Casimir bounds for spins 1 on an edge-capped square

All 5 sites have spin s = 1. H = Σ J Sᵢ·Sⱼ over 6 bonds:
J = 4 on 1–5, 2–5
J = 1 on 1–2, 1–4, 2–3, 3–4
Bound E₀, the lowest of its 243 energies, by splitting H into solvable pieces.

Bounds are rounded outwards (lower ones down, upper ones up). Gaps, the slack and its shares come from the printed numbers.

If H is a sum of pieces, E₀ is at least the sum of their lowest eigenvalues. S(A) sums the spins on the sites A, so S(A)² = Σ s(s+1) + 2Σ Sᵢ·Sⱼ. Two such spins of sizes a and b, coupled to c (written a ⊗ b → c), have S(A)·S(B) = [c(c+1) − a(a+1) − b(b+1)]/2. Images are under (1 2)(3 4).

Minimizing each bond, E₀ ≥ −4×1×(1 + 1) − 2×4×1×(1 + 1) = −24. That would need S₁·S(2,4,5) = −3×2 = −6, below its minimum −4.

A star is a site with some of its neighbours. A linear program shares the couplings among stars:
  0.5 S₁·S(2,4,5) ≥ −0.5×1×(3 + 1) = −2; likewise S₂·S(1,3,5)
  0.5 S₃·S(2,4) ≥ −0.5×1×(2 + 1) = −1.5; likewise S₄·S(1,3)
  3.5 S₅·S(1,2) ≥ −3.5×1×(2 + 1) = −10.5
Pairs in several pieces get their full J: 2×0.5 = 1 on 1–2, 1–4, 3–4; 3.5 + 0.5 = 4 on 1–5 (and pairs equivalent by symmetry). So E₀ ≥ −2×2 − 2×1.5 − 10.5 = −17.5. No weights do better: ⟨Sᵢ·Sⱼ⟩ = −1.5 on 1–2, 1–5, 2–5; −1 on 1–4, 2–3; −2 on 3–4 obeys all such inequalities at this energy. But it makes S(1,2,5)² = 6 + 2×(−3×1.5) = −3, below its minimum 0.

Adding triangles:
  0.5 S₁·S(4,5) ≥ −0.5×1×(2 + 1) = −1.5; likewise S₂·S(3,5)
  0.5 S(1,2,5)² ≥ 0
  0.5 S₃·S(2,4) ≥ −0.5×1×(2 + 1) = −1.5; likewise S₄·S(1,3)
  2.5 S₅·S(1,2) ≥ −2.5×1×(2 + 1) = −7.5
Pairs in several pieces get their full J: 2×0.5 = 1 on 1–4, 3–4; 2.5 + 1 + 0.5 = 4 on 1–5 (and pairs equivalent by symmetry). Subtract the squares' s(s+1) terms, 1.5×2 = 3. So E₀ ≥ −2×1.5 − 2×1.5 − 7.5 − 3 = −16.5. Bicliques such as S(1,3)·S(2,4) gain nothing.

S(A)², S(B)² and S(A)·S(B) commute, so mixed pieces are solvable too, bonded or not:
  0.5 S(1,2)·S(3,4) + 0.5 S(3,4)² is least at 2 ⊗ 1 → 1: 0.5×(−3) + 0.5×2 = −0.5
  −0.5 S₁·S(2,3) + 0.25 S(2,3)² is least at 1 ⊗ 1 → 2: −0.5×1 + 0.25×2 = 0 [2 images]
  4 S₅·S(1,2) + S(1,2)² is least at 1 ⊗ 2 → 1: 4×(−3) + 6 = −6
Pairs in several pieces get their full J: 2 − 2×0.5 = 1 on 1–2; 0.5 − 0.5 = 0 on 1–3; 2×0.5 = 1 on 1–4 (and pairs equivalent by symmetry). Subtract the squares' s(s+1) terms, 4×2 = 8. So E₀ ≥ −0.5 − 6 − 8 = −14.5.

Any state's mean energy bounds E₀ from above. A collinear state with 3, 5 down frustrates 1–2, 1–4 and gives −2×4 − 2×1 + 2×1 = −8. In a coupled state Sᵢ acts as gᵢS(A) (projection theorem), with g = 1 at first. Joining A to B adds the energy K times the product S(A)·S(B), where K = Σ J gᵢgⱼ over the bonds between them:
  Align S(1,2) to 2: g = 1/2, inner bonds 1×1 = 1.
  S₃ with S₄, 1 ⊗ 1 → 1: product (2 − 2 − 2)/2 = −1, K = 1, energy −1; g scales by 1/2 and 1/2.
  S(3,4) with S₅, 1 ⊗ 1 → 2: product (6 − 2 − 2)/2 = 1, K = 0, energy 0; g scales by 1/2 and 1/2.
  S(1,2) with S(3,4,5), 2 ⊗ 2 → 0: product (0 − 6 − 6)/2 = −6, K = 2×1×(1/4)×(1/2) + 2×4×(1/2)×(1/2) = 2.25, energy −13.5.
So E₀ ≤ 1 − 1 − 13.5 = −13.5, with S = 0.

method | certified E₀ | relative gap to −14.227
6 bonds | ≥ −24.000 | 69%
+ 11 stars | ≥ −17.500 | 23%
+ 1 triangle | ≥ −16.500 | 16%
+ 1 biclique | ≥ −16.500 | 16%
4 pieces as above | ≥ −14.500 | 1.9%
SDP, ⟨O†O⟩ ≥ 0 for O linear in the spins (6 moments, <0.1 s) | ≥ −17.621 | 24%
SDP, O quadratic (37 moments, <0.1 s) | ≥ −14.299 | 0.51%
collinear | ≤ −8.000 | 44%
coupled | ≤ −13.500 | 5.1%
diagonalization (blocks ≤ 15, <0.1 s) | −14.228 to −14.227 | 0

Uncertified ⟨Sᵢ·Sⱼ⟩, averaged over images, in the ground state (coupled state in brackets): 0.609 (1.000) on 1–2, −1.224 (−0.750) on 1–4, −1.400 (−1.500) on 1–5, −1.190 (−1.000) on 3–4. The last split's slack, −14.227 + 14.5 = 0.273, divides among its pieces by how far their means in that state (from unrounded correlations) exceed their minima:
piece | mean | minimum | share with images
−0.5 S₁·S(2,3) + 0.25 S(2,3)² | 0.076 | 0 | 56%
0.5 S(1,2)·S(3,4) + 0.5 S(3,4)² | −0.40 | −0.5 | 37%
4 S₅·S(1,2) + S(1,2)² | −5.980 | −6 | 7%

Diagonalization finds S = 0 for the ground state. It puts other total spins, led by 1, above −13.341, so at least 0.886 higher.